Moments of a positive wave function for a sextic potential in two dimensions

(a) A particle in two dimensions has H = −∇² + V with V = r⁶ + 4r⁴ + 2r² (ħ²/2m = 1). E₀ is its lowest energy with angular momentum ℓ = 1. Enclose E₀ by the method of Handy and Bessis, with no trial state.
(b) As in (a), with ℓ = 2.

Bounds are rounded outwards (lower ones down, upper ones up). Gaps and percentages come from the rounded numbers as printed.

(a) Writing ψ = re^(iθ)f(r) makes f a radial function in 4 dimensions, with ∇²f = f″ + 3f′/r and weight r³.

The lowest eigenfunction f is positive, so μₙ = (r²ⁿ e^(−r⁴/4 − r²), f) are moments of a positive measure; set μ₀ = 1. Moving H onto the test function gives Eμₙ = (H(r²ⁿ e^(−r⁴/4 − r²)), f), which fixes each next moment.

Eμ₀ = 8μ₀ + 4μ₁ gives μ₁ = (E − 8)/4. Now μ₁ ≥ 0, that is E ≥ 8.

Eμ₁ = −8μ₀ + 16μ₁ + 8μ₂ gives μ₂ = (E² − 24E + 160)/32. By Cauchy–Schwarz, μ₀μ₂ − μ₁² ≥ 0, that is −E² + 8E + 32 ≥ 0. Its real zeros are near −2.93 and 10.9282. It is negative for E ≥ 10.93, so E₀ < 10.93.

Eμ₂ = −24μ₁ + 24μ₂ + 12μ₃ gives μ₃ = (E³ − 48E² + 928E − 5376)/384. By Cauchy–Schwarz, μ₁μ₃ − μ₂² ≥ 0, that is −E⁴ + 32E³ − 64E² − 2560E + 9216 ≥ 0. Its real zeros are near −8.68, 3.86, 10.4166 and 26.4. It is negative on [8, 10.41], so E₀ > 10.41.

So 10.41 ≤ E₀ ≤ 10.93, a gap of 4.9% of the height above the bottom of the well. Numerically (uncertified) E₀ ≈ 10.542. On the same scale the lower bounds 8.00 and 10.41 miss it by 24% and 1.3%, and the upper by 3.7%.

(b) Writing ψ = r²e^(2iθ)f(r) makes f a radial function in 6 dimensions, with ∇²f = f″ + 5f′/r and weight r⁵.

Eμ₀ = 12μ₀ + 6μ₁ gives μ₁ = (E − 12)/6. Now μ₁ ≥ 0, that is E ≥ 12.

Eμ₁ = −12μ₀ + 20μ₁ + 10μ₂ gives μ₂ = (E² − 32E + 312)/60. By Cauchy–Schwarz, μ₀μ₂ − μ₁² ≥ 0, that is −E² + 12E + 108 ≥ 0. Its real zeros are near −6.00 and 18.0000. It is negative for E ≥ 18.01, so E₀ < 18.01.

Eμ₂ = −32μ₁ + 28μ₂ + 14μ₃ gives μ₃ = (E³ − 60E² + 1528E − 12576)/840. By Cauchy–Schwarz, μ₁μ₃ − μ₂² ≥ 0, that is −E⁴ + 44E³ − 148E² − 7392E + 36576 ≥ 0. Its real zeros are near −12.3, 5.13, 16.8687 and 34.3. It is negative on [12, 16.86], so E₀ > 16.86.

So 16.86 ≤ E₀ ≤ 18.01, a gap of 6.7% of the height above the bottom of the well. Numerically (uncertified) E₀ ≈ 17.230. On the same scale the lower bounds 12.00 and 16.86 miss it by 30% and 2.1%, and the upper by 4.5%.